Casimir inequalities for the spin-(½, 2, 2) Heisenberg chain with pendant triangles

Each cell n ∈ ℤ has spins aₙ, bₙ and cₙ of lengths ½, 2 and 2 (ħ = 1), and

H = Σₙ [2 (aₙ·aₙ₊₁ + bₙ·cₙ) + aₙ·bₙ + aₙ·cₙ].

Bound the ground-state energy per cell, e, in exact rationals by adding angular momenta.

Bounds are rounded outwards (lower ones down, upper ones up). The gap and percentages come from the printed bounds.

Averaged over n, let x = ⟨aₙ·aₙ₊₁⟩, y = ⟨aₙ·bₙ + aₙ·cₙ⟩/2 and z = ⟨bₙ·cₙ⟩, so that e = 2x + 2y + 2z. A block here is two groups of spins, with one coupling inside each and one between them. The pairs in a group of total length A add up to [A(A + 1) − Σs(s + 1)]/2, and groups of lengths A ≥ B have a scalar product in [−B(A + 1), AB]. A block's lowest level, averaged over its images under the lattice's symmetries, is a linear inequality on the means, and a linear program combines these.

Single bonds give x ≥ −3/4, y ≥ −3/2 and z ≥ −6, so e ≥ −3/2 − 3 − 12 = −33/2 = −16.5.

Blocks of three spins:
- a₂·(a₁ + a₃) ≥ −½×(1 + 1), so x ≥ −1/2 (the last optimum had −3/4).
- (a₁ + b₁ + c₁)² ≥ 3/4 (spin ½ or more) puts its three pairs' sum at or above (3/4 − 3/4 − 2×6)/2, so 2y + z ≥ −6 (was −9).
Then e = 2x + (2y + z) + z ≥ −1 − 6 − 6 = −13. An optimal point is x = −1/2, y = 0, z = −6. Such blocks of four, five or six gain nothing in x, y and z alone.

All two-group blocks of up to six among seven consecutive spins (ordered a₁, b₁, c₁, a₂, …), with 10 unknowns, stay at −13.

From above, take products of blocks in which two groups at full length are coupled to their least total spin. The projection theorem gives the moments, and a bond between blocks has their product. Periods of 1, 2 and 3 cells were searched.
- Single spins, repeated every two cells: point a₁, c₁, b₂ up and b₁, a₂, c₂ down. Then x = −1/4, y = (−2×1 + 2×1)/4 = 0 and z = −4, so e ≤ −17/2 = −8.5.
- Pairs, repeated every two cells: couple a₁ with a₂ to a singlet, so that ⟨a₁·a₂⟩ = −3/4; couple b₁ with c₁ to a singlet, so that ⟨b₁·c₁⟩ = −6; likewise b₂ with c₂. Then x = (−3/4 + 0)/2 = −3/8, y = 0 and z = −6, so e ≤ −51/4 = −12.75.
- Up to five spins: nothing lower was found.

Numerically, locally translation-invariant density matrices on 7 spins certify e ≥ −13.00001 (1 s for the best cluster tried), and a matrix-product state of bond dimension 32 certifies e ≤ −12.885 (3 s). The gap between the rational bounds −13 and −51/4 is 0.250, about 1.9% of |e| ≈ 12.885.

The matrix-product state has x = −0.443, y = 0.000 and z = −6.000 (uncertified). Its excess over −13, which includes its own error, is the sum of each inequality's slack times its multiplier:

inequality | slack | multiplier | product
x ≥ −1/2 | 0.057 | 2 | 0.114
2y + z ≥ −6 | 0.000 | 1 | 0.000
z ≥ −6 | 0.000 | 1 | 0.000

These products, from the rounded means, add up to 0.114.

With coupling J on the x and z bonds, e = Jx + 2y + Jz. Other blocks then matter too, and give y ≥ −5/4, 16y + z ≥ −16, x + 2y ≥ −11/4, x + y ≥ −3/2, 12y + z ≥ −12 and 8y + z ≥ −9.

J | optimal x, y, z | e ≥
0 to 2/17 | −1/4, −5/4, 4 | −5/2 + (15/4)J
2/17 to 1/6 | −1/2, −1, 0 | −2 − (1/2)J
1/6 to 1/4 | −1/2, −3/4, −3 | −3/2 − (7/2)J
1/4 to 1 | −1/2, −1/2, −5 | −1 − (11/2)J
1 to 4 | −1/2, 0, −6 | −(13/2)J